First hole band in a continuum model of twisted bilayer MoTe₂ at 2°

Take a moiré period of 10.1 nm and a mass of 0.6 mₑ, rounded so that a wave p = (h, j), in reciprocal vectors 60° apart, costs 33|p|² = 33(h² + hj + j²) meV. Summing over g = (1, 0), (−1, 1), (0, −1), and with illustrative couplings, one valley's holes see −16 Σ cos(g·r + 90°) in layer 1 and −16 Σ cos(g·r − 90°) in layer 2. Tunnelling out of layer 2 multiplies by −6 Σ exp(iq·r), over q = (−1/3, −1/3), (2/3, −1/3), (−1/3, 2/3). Bloch vector k has p = k + G + K in layer 1 and k + G − K in layer 2, with K = (1/3, 1/3). G is any reciprocal vector. With bands E₁(k) ≤ E₂(k) ≤ …, bound the first one's width W and the gap Δ = min E₂ − max E₁, and test whether the band is topological.

Bounds not marked as approximate are rounded outwards (lower ones down, upper ones up), scaled squared distances up and margins down. Percentages and bounds on W and Δ come from the printed numbers.

The potential is at least −41.6 and the tunnelling at most 18 in norm, so H ≥ 33|p|² − 59.6. Using that on the waves beyond a cutoff, in the Schur complement, gives a lower matrix to set against Ritz's. At Γ and ±K, combine each wave with its turns by 120°, which takes (1, 0) to (−1, 1), and by 240°, weighted by 1, ωᵐ and ω²ᵐ, with ω = exp(2πi/3). H conserves this rotation index m, and the waves with |p|² ≤ 1/3 give these small matrices:

k | m | layer: diagonal entry | size of coupling | lowest level ≤ | with more waves
Γ | 0 | 1: 11 − 16 cos 90° = 11; 2: 11 − 16 cos 90° = 11 | 12 | −1.00 | [−2.96, −2.95]
Γ | 1 | 1: 11 − 16 cos 210° ≈ 24.86; 2: 11 − 16 cos 210° ≈ 24.86 | 6 | 18.86 | [6.90, 6.91]
Γ | 2 | 1: 11 − 16 cos 330° ≈ −2.856; 2: 11 − 16 cos 330° ≈ −2.856 | 6 | −8.85 | [−11.81, −11.80]
K | 0 | 1: 11 − 16 cos 90° = 11; 2: 0 | 6√3 | −6.25 | [−13.57, −13.56]
K | 1 | 1: 11 − 16 cos 330° ≈ −2.856 | – | −2.85 | [−9.67, −9.66]
K | 2 | 1: 11 − 16 cos 210° ≈ 24.86 | – | 24.86 | [10.37, 10.38]

Inversion with the layers swapped gives −K the levels of K, with the same m. In the whole zone |k| ≤ 1/√3, and one lower matrix serves for all levels below −6 if the omitted waves lie higher:

waves | omitted waves at least | upper − lower for E₁ and E₂ at the corners
24 | 33(√(13/3) − 1/√3)² − 59.6 ≈ 15 | up to about 3.1
42 | 33(√(19/3) − 1/√3)² − 59.6 ≈ 65 | up to about 0.098
72 | 33(√(31/3) − 1/√3)² − 59.6 ≈ 170 | up to about 0.00090

The symmetry k → −k, the rotations and a mirror with complex conjugation leave 1/12 of the zone, a triangle with corners Γ = (0, 0), M = (1/2, 0) and K = (1/3, 1/3). Cut it into cells, and let μ ≤ E₁ be the lower matrix's least eigenvalue. For any point c, μ − 33|k − c|² is concave in k, so its least value at the corners bounds the whole cell. With rounded entries, four triangles give E₁ ≥ −14.15:

corners | μ there | c | 33 × squared distance to c | least difference
Γ, (1/4, 0), (1/6, 1/6) | −11.81, −12.64, −12.83 | (0.12, 0.11) | 1.32, 0.49, 0.27 | −13.13
(1/6, 1/6), (1/3, 1/12), K | −12.83, −13.13, −13.57 | (0.29, 0.26) | 1.17, 0.84, 0.35 | −14.00
(1/4, 0), M, (1/6, 1/6) | −12.64, −13.25, −12.83 | (0.36, 0.07) | 0.82, 0.49, 0.93 | −13.76
(1/3, 1/12), M, K | −13.13, −13.25, −13.57 | (0.41, 0.19) | 0.84, 0.90, 0.51 | −14.15

From above, freeze each cell's lowest state at its centre. Its energy is convex in k, so the corners prove E₁ ≤ −11.04:

corners | frozen state's energy there
Γ, (1/4, 0), (1/12, 1/12) | −11.04, −12.02, −12.05
(1/12, 1/12), (1/4, 0), (1/6, 1/6) | −11.91, −12.34, −12.57
(1/6, 1/6), M, K | −12.12, −12.30, −12.81
(1/4, 0), M, (1/6, 1/6) | −12.35, −12.48, −12.25

E₂ is bounded from below like E₁, after adding to the lower matrix a large multiple of the projector on the centre's lowest state, which has rank one. Conversely, E₁ ≤ −13.5641 at K, E₁ ≥ −11.8039 at Γ and E₂ ≤ −9.7800 at M, so Δ ≤ 2.0239 and W ≥ 1.7602. The slack is the distance to that, as a share of it. Now bisect the worst cell repeatedly, each half keeping its parent's bound if that is better. Here the corner values and distances aren't rounded.

triangles, at most | min E₁ ≥ | max E₁ ≤ | min E₂ ≥ | W ≤ | slack | time
4 | −14.10 | −11.04 | −10.80 | 3.06 | 74% | 0.2 s
16 | −13.582 | −11.803 | −9.899 | 1.779 | 1.1% | 0.7 s
64 | −13.5645 | −11.8036 | −9.7808 | 1.7609 | 0.040% | 2.8 s

So 1.7602 ≤ W ≤ 1.7609 and 2.0228 ≤ Δ ≤ 2.0239 meV. The band is isolated, with Δ/W ≥ 1.1, and has m = 2, 0 and 0 at Γ, K and −K. Up to sign, their sum is the Chern number modulo 3, so it isn't zero.

As the bias (half of which is added to layer 1, and half taken from the last layer) varies from its 0 meV, these are the lowest state's m and the least margin by which it lies below the next:

bias | Γ | K | −K
0 | 2, by 4.6 | 0, by 3.8 | 0, by 3.8
5 | 2, by 6.7 | 0, by 8.3 | 1, by 0.31
15 | 2, by 11 | 0, by 17 | 1, by 7.3
40 | 2, by 14 | 0, by 29 | 1, by 14
80 | 2, by 16 | 0, by 31 | 1, by 16

So bands 1 and 2 touch at −K between 0 and 5.